Lattice gas on the square-kagome lattice, with V₁, V₂, W, ε_A and ε_B

The infinite square-kagome lattice has sites (−1,−1), (1,−1), (−1,1), (1,1) of type A and (3,0), (0,3) of type B, repeated with periods (6,0) and (0,6), with metric R² = x² + y². Each site has an occupation n = 0 or 1, and H = Σ V nᵢnⱼ + Σ W nᵢnⱼnₖ, counting each pair once, with couplings labelled by symmetry class. A particle also costs ε_A on type A and ε_B on type B. W acts on every image of the right triangle (1,−1), (−1,1), (1,1) (2/3 per site).

class | R² | example | pairs per site
1 | 4 | (−1,1) to (1,1), A–A | 2/3
2 | 5 | (1,1) to (3,0), A–B | 4/3

Bound the least energy per site E₀ at each density θ from 0 to 1, for (V₁, V₂, W, ε_A, ε_B) = (12, 5, −3, 2, 0), (5, 2, −2, 0, 2), (10, 8, −2, 0, 7), (8, 1, 1, 5, 0) and (6, 2, 1, 0, 3).

With spatial averages θ = ⟨n⟩, P = ⟨nᵢnⱼ⟩ and T = ⟨nᵢnⱼnₖ⟩, the energy per site is E = (2/3)V₁P₁ + (4/3)V₂P₂ + (2/3)WT + (2/3)ε_A θ_A + (1/3)ε_B θ_B. An inequality that holds in every state of a small cluster can be averaged over all the cluster's symmetry images. That makes it a linear constraint on these moments in any configuration, periodic or not. Below, a, b, c, … are the values on a cluster's sites, in order, and brackets give the classes of their pairs. Coexisting domains of two structures attain the chord between their points (θ, E). Kanamori's method proves a chord to be E₀ by writing E minus the chord as a sum of nonnegative terms. Overall θ = (2θ_A + θ_B)/3.

For (12, 5, −3, 2, 0), E = (4/3)θ_A + 8P₁ + (20/3)P₂ − 2T. A search of periodic cells suggests these structures, with moments (θ_A, θ_B, P₁, P₂, T):
I: the empty lattice; (0, 0, 0, 0, 0); θ = 0, E = 0
II: vacancies on type A and particles on type B; (0, 1, 0, 0, 0); θ = 1/3, E = 0
III: vacancies only where x + y ≡ 1, 2 mod 3 (6-site cell); (1/2, 1, 0, 1/2, 0); θ = 2/3, E = 4
IV: the full lattice; (1, 1, 1, 1, 1); θ = 1, E = 14

On the right triangle a (1,−1), b (−1,1), c (1,1) [types AAA; ac, bc in class 1; abc in T], ⟨ac(1−b) + bc(1−a)⟩ = 2P₁ − 2T, so L₁ = P₁ − T ≥ 0.
Chord I–II is exact, as E = 2L₁ + (4/3)θ_A + 6P₁ + (20/3)P₂ ≥ 0.
On the triangle a (1,−1), b (3,0), c (1,1) [types ABA; ac in class 1; ab, bc in 2], the integer N = a+b+c has ⟨N⟩ = 2θ_A + θ_B and ⟨N²⟩ = 2θ_A + θ_B + 2P₁ + 4P₂, so (N−1)(N−2) ≥ 0 gives L₂ = 1 − 2θ_A − θ_B + P₁ + 2P₂ ≥ 0.
Chord II–III is exact, as E − (12θ − 4) = 2L₁ + (10/3)L₂ + (2/3)(1 − θ_B) + (8/3)P₁ ≥ 0.
On (−1,1), (1,1) [types AA; in class 1], L₃ = ⟨(1−a)(1−b)⟩ = 1 − 2θ_A + P₁ ≥ 0.
On (3,0), (1,1) [types BA; in class 2], L₄ = ⟨(1−a)(1−b)⟩ = 1 − θ_A − θ_B + P₂ ≥ 0.
Chord III–IV is exact, as E − (30θ − 16) = 2L₁ + 6L₃ + (20/3)L₄ + (10/3)(1 − θ_B) ≥ 0.

So at chemical potential μ the ground state has θ = 1/3 for 0 < μ < 12 and θ = 2/3 for 12 < μ < 30. A linear program at fixed θ also bounds E₀, starting from the range that the one-site moments leave each term alone (Fréchet's inequalities). The table gives its bound at the θ of II and III as larger clusters are admitted, and the worst gap there, relative to the 76/27 by which III beats a random arrangement with the same θ, which has E = 184/27.

θ | 1/3 | 2/3 | gap
each term alone (Fréchet) | −1/3 | 3 | 36%
plus L on ≤ 3 sites | 0 | 4 | 0

For (5, 2, −2, 0, 2), E = (2/3)θ_B + (10/3)P₁ + (8/3)P₂ − (4/3)T. The candidates are:
I: θ = 0, E = 0
V: particles only where x − y ≡ 1, 2 mod 3 (6-site cell); (1/2, 0, 0, 0, 0); θ = 1/3, E = 0
III: θ = 2/3, E = 2
IV: θ = 1, E = 16/3

Chord I–V is exact, as E = (4/3)L₁ + (2/3)θ_B + 2P₁ + (8/3)P₂ ≥ 0.
Chord V–III is exact, as E − (6θ − 2) = (4/3)L₁ + (4/3)L₂ + (2/3)L₃ ≥ 0.
Chord III–IV is exact, as E − (10θ − 14/3) = (4/3)L₁ + 2L₃ + (8/3)L₄ ≥ 0.
So θ = 1/3 for 0 < μ < 6 and θ = 2/3 for 6 < μ < 10. At θ = 1/3 the linear program's bound, with Fréchet's inequalities always kept, drops from 0 to −2/3 without L₁. No other single L matters there.

For (10, 8, −2, 0, 7), E = (7/3)θ_B + (20/3)P₁ + (32/3)P₂ − (4/3)T. The candidates are:
I: θ = 0, E = 0
V: θ = 1/3, E = 0
VI: particles on type A and vacancies on type B; (1, 0, 1, 0, 1); θ = 2/3, E = 16/3
IV: θ = 1, E = 55/3

Chord I–V is exact, as E = (4/3)L₁ + (7/3)θ_B + (16/3)P₁ + (32/3)P₂ ≥ 0.
Chord V–VI is exact, as E − (16θ − 16/3) = (4/3)L₁ + (16/3)L₂ + (7/3)θ_B ≥ 0.
Chord VI–IV is exact, as E − (39θ − 62/3) = (4/3)L₁ + (16/3)L₃ + (32/3)L₄ + (14/3)(1 − θ_A) ≥ 0.
So θ = 1/3 for 0 < μ < 16 and θ = 2/3 for 16 < μ < 39.

For (8, 1, 1, 5, 0), E = (10/3)θ_A + (16/3)P₁ + (4/3)P₂ + (2/3)T. The candidates are:
I: θ = 0, E = 0
II: θ = 1/3, E = 0
III: θ = 2/3, E = 7/3
VII: vacancies only where x − y ≡ 2 mod 3 (6-site cell); (3/4, 1, 1/2, 3/4, 1/4); θ = 5/6, E = 19/3
IV: θ = 1, E = 32/3

Chord I–II is exact, as E = (10/3)θ_A + (16/3)P₁ + (4/3)P₂ + (2/3)T ≥ 0.
Chord II–III is exact, as E − (7θ − 7/3) = (2/3)L₂ + (5/3)(1 − θ_B) + (14/3)P₁ + (2/3)T ≥ 0.
On the square a (−1,−1), b (1,−1), c (−1,1), d (1,1) [types AAAA], add these lines, whose means follow the arrows:
  −(a + b + c + d) → −4θ_A
  abc + abd + acd + bcd → 4T
Over 2⁴ states the least sum is −2, so L₅ = 1 − 2θ_A + 2T ≥ 0.
Chord III–VII is exact, as E − (24θ − 41/3) = (16/3)L₃ + (4/3)L₄ + (1/3)L₅ + (20/3)(1 − θ_B) ≥ 0.
On the sites of L₁, L₆ = ⟨c(1−a)(1−b)⟩ = θ_A − 2P₁ + T ≥ 0.
Chord VII–IV is exact, as E − (26θ − 46/3) = (20/3)L₃ + (4/3)L₄ + (2/3)L₆ + (22/3)(1 − θ_B) ≥ 0.
So θ = 1/3 for 0 < μ < 7, θ = 2/3 for 7 < μ < 24 and θ = 5/6 for 24 < μ < 26.

For (6, 2, 1, 0, 3), E = θ_B + 4P₁ + (8/3)P₂ + (2/3)T. The candidates are:
I: θ = 0, E = 0
V: θ = 1/3, E = 0
III: θ = 2/3, E = 7/3
VII: θ = 5/6, E = 31/6
IV: θ = 1, E = 25/3

Chord I–V is exact, as E = θ_B + 4P₁ + (8/3)P₂ + (2/3)T ≥ 0.
Chord V–III is exact, as E − (7θ − 7/3) = (4/3)L₂ + L₃ + (5/3)P₁ + (2/3)T ≥ 0.
Chord III–VII is exact, as E − (17θ − 9) = 4L₃ + (8/3)L₄ + (1/3)L₅ + 2(1 − θ_B) ≥ 0.
Chord VII–IV is exact, as E − (19θ − 32/3) = (16/3)L₃ + (8/3)L₄ + (2/3)L₆ + (8/3)(1 − θ_B) ≥ 0.
So θ = 1/3 for 0 < μ < 7, θ = 2/3 for 7 < μ < 17 and θ = 5/6 for 17 < μ < 19.

The searches whose results were kept took 0.2 s.